An organic radical with 11 nuclei, in a field

An electron spin 1/2 has H = 100 Sᶻ + Σ A S·I (model values, MHz) with 1 × ²H (I = 1, A = 1), 9 × ²H (I = 1, A = −10) and 1 × ¹³C (I = 1/2, A = −20). Bound the lowest energy E at M = Sᶻ + Σ Iᶻ = −4, 0 and 3.

Bounds are rounded outwards (lower ones down, upper ones up), and the pieces' minima and the coefficients in Hψ/ψ are rounded down. Gains and percentages come from the printed bounds.

A star of bonds has no sign problem, so by Perron–Frobenius each group's total spin K is maximal in the lowest state, K = (1, 9, 1/2). Give each a piece A S·K + βSᶻ − μm, with m = Sᶻ + Kᶻ. These sum to H − μM if Σβ = 100 + 2μ, and then E ≥ μM + the sum of their minima. Their lower Breit–Rabi levels are −A/4 − μm − ½√(A²(K+½)² + 2Aβm + β²), or AK/2 ± β/2 − μm in the stretched states m = ±(K+½). With μ = 0, β = (100, 0, 0) gives E ≥ −50.505 − 45.000 − 5.000 = −100.505 at every M.

Barta's bound is E ≥ min Hψ/ψ for any ψ > 0, with the off-diagonal elements made negative. View a group as 2K qubits with n up, and take ψ = Π zⁿ. To the diagonal energy, flip-flops add −Σ|A|z(2K − n)/2 with the electron up, and −Σ|A|n/(2z) with it down.

M = −4. The basis state Sᶻ = −1/2, Kᶻ = (1, −4, −1/2) gives E ≤ −(100 + 1×1 + 10×4 + 20×1/2)/2 = −75.5. With μ = 2.9 the minima are:
  A = 1, β = 1.8, at m = 1/2: −0.25 − 1.45 − ½√(1.5² + 1.8 + 1.8²) ≥ −3.050
  A = −10, β = 97, at m = −9/2: 2.5 + 13.05 − ½√(95² + 8730 + 97²) ≥ −66.858
  A = −20, β = 7, at m = −1 (stretched): −5 − 3.5 + 2.9 ≥ −5.600
So E ≥ −3.050 − 66.858 − 5.600 − 11.6 = −87.108. With z = (10.68, 2.168, 1.369), Hψ/ψ is at least:
  electron up, Σn = 6: −119.99 + 5.84n₁ + 5.84n₂ + 3.69n₃, least at (2, 3, 1): −87.1
  electron down, Σn = 7: −99.5 − 0.547n₁ + 2.693n₂ + 2.695n₃, least at (2, 5, 0): −87.129
So E ≥ −87.129 by Barta. Diagonalizing 12 states certifies [−86.9180, −86.9179], with ⟨Kᶻ⟩ ≈ (1.00, −4.19, −0.38).

M = 0. The basis state Sᶻ = −1/2, Kᶻ = (1, 0, −1/2) gives E ≤ −(100 + 1×1 + 20×1/2)/2 = −55.5. With μ = 3.4 the minima are:
  A = 1, β = 2.2, at m = 3/2 (stretched): 0.5 + 1.1 − 5.1 ≥ −3.500
  A = −10, β = 96, at m = −1/2: 2.5 + 1.7 − ½√(95² + 960 + 96²) ≥ −65.084
  A = −20, β = 8.6, at m = −1 (stretched): −5 − 4.3 + 3.4 ≥ −5.900
So E ≥ −3.500 − 65.084 − 5.900 = −74.484. With z = (12.65, 2.366, 1.406), Hψ/ψ is at least:
  electron up, Σn = 10: −140.15 + 6.825n₁ + 6.83n₂ + 4.06n₃, least at (2, 7, 1): −74.63
  electron down, Σn = 11: −99.5 − 0.54n₁ + 2.886n₂ + 2.887n₃, least at (2, 9, 0): −74.606
So E ≥ −74.63 by Barta. Diagonalizing 12 states certifies [−74.2661, −74.2660], with ⟨Kᶻ⟩ ≈ (1.00, −0.38, −0.25).

M = 3. The basis state Sᶻ = −1/2, Kᶻ = (1, 3, −1/2) gives E ≤ −(100 + 1×1 − 10×3 + 20×1/2)/2 = −40.5. With μ = 4 the minima are:
  A = 1, β = 3, at m = 1/2: −0.25 − 2 − ½√(1.5² + 3 + 3²) ≥ −4.138
  A = −10, β = 94, at m = 5/2: 2.5 − 10 − ½√(95² − 4700 + 94²) ≥ −64.861
  A = −20, β = 11, at m = −1 (stretched): −5 − 5.5 + 4 ≥ −6.500
So E ≥ −4.138 − 64.861 − 6.500 + 12 = −63.499. With z = (15.03, 2.603, 1.445), Hψ/ψ is at least:
  electron up, Σn = 13: −164.25 + 8.015n₁ + 8.015n₂ + 4.45n₃, least at (2, 10, 1): −63.62
  electron down, Σn = 14: −99.5 − 0.534n₁ + 3.079n₂ + 3.079n₃, least at (2, 12, 0): −63.62
So E ≥ −63.62 by Barta. Diagonalizing 12 states certifies [−63.1258, −63.1257], with ⟨Kᶻ⟩ ≈ (1.00, 2.45, −0.13).

Each bound's distance from the upper end of E's enclosure, relative to that end's gain below the basis state. The last two bounds optimize a log ψ that is quadratic in the n's:
M | gain | pieces | Barta | quadratic, lower | quadratic, upper
−4 | 11.4179 | 1.7% | 1.8% | −86.9209 (0.026%) | −86.9179 (<0.01%)
0 | 18.766 | 1.2% | 1.9% | −74.2690 (0.016%) | −74.2660 (<0.01%)
3 | 22.6257 | 1.6% | 2.2% | −63.1282 (0.011%) | −63.1257 (<0.01%)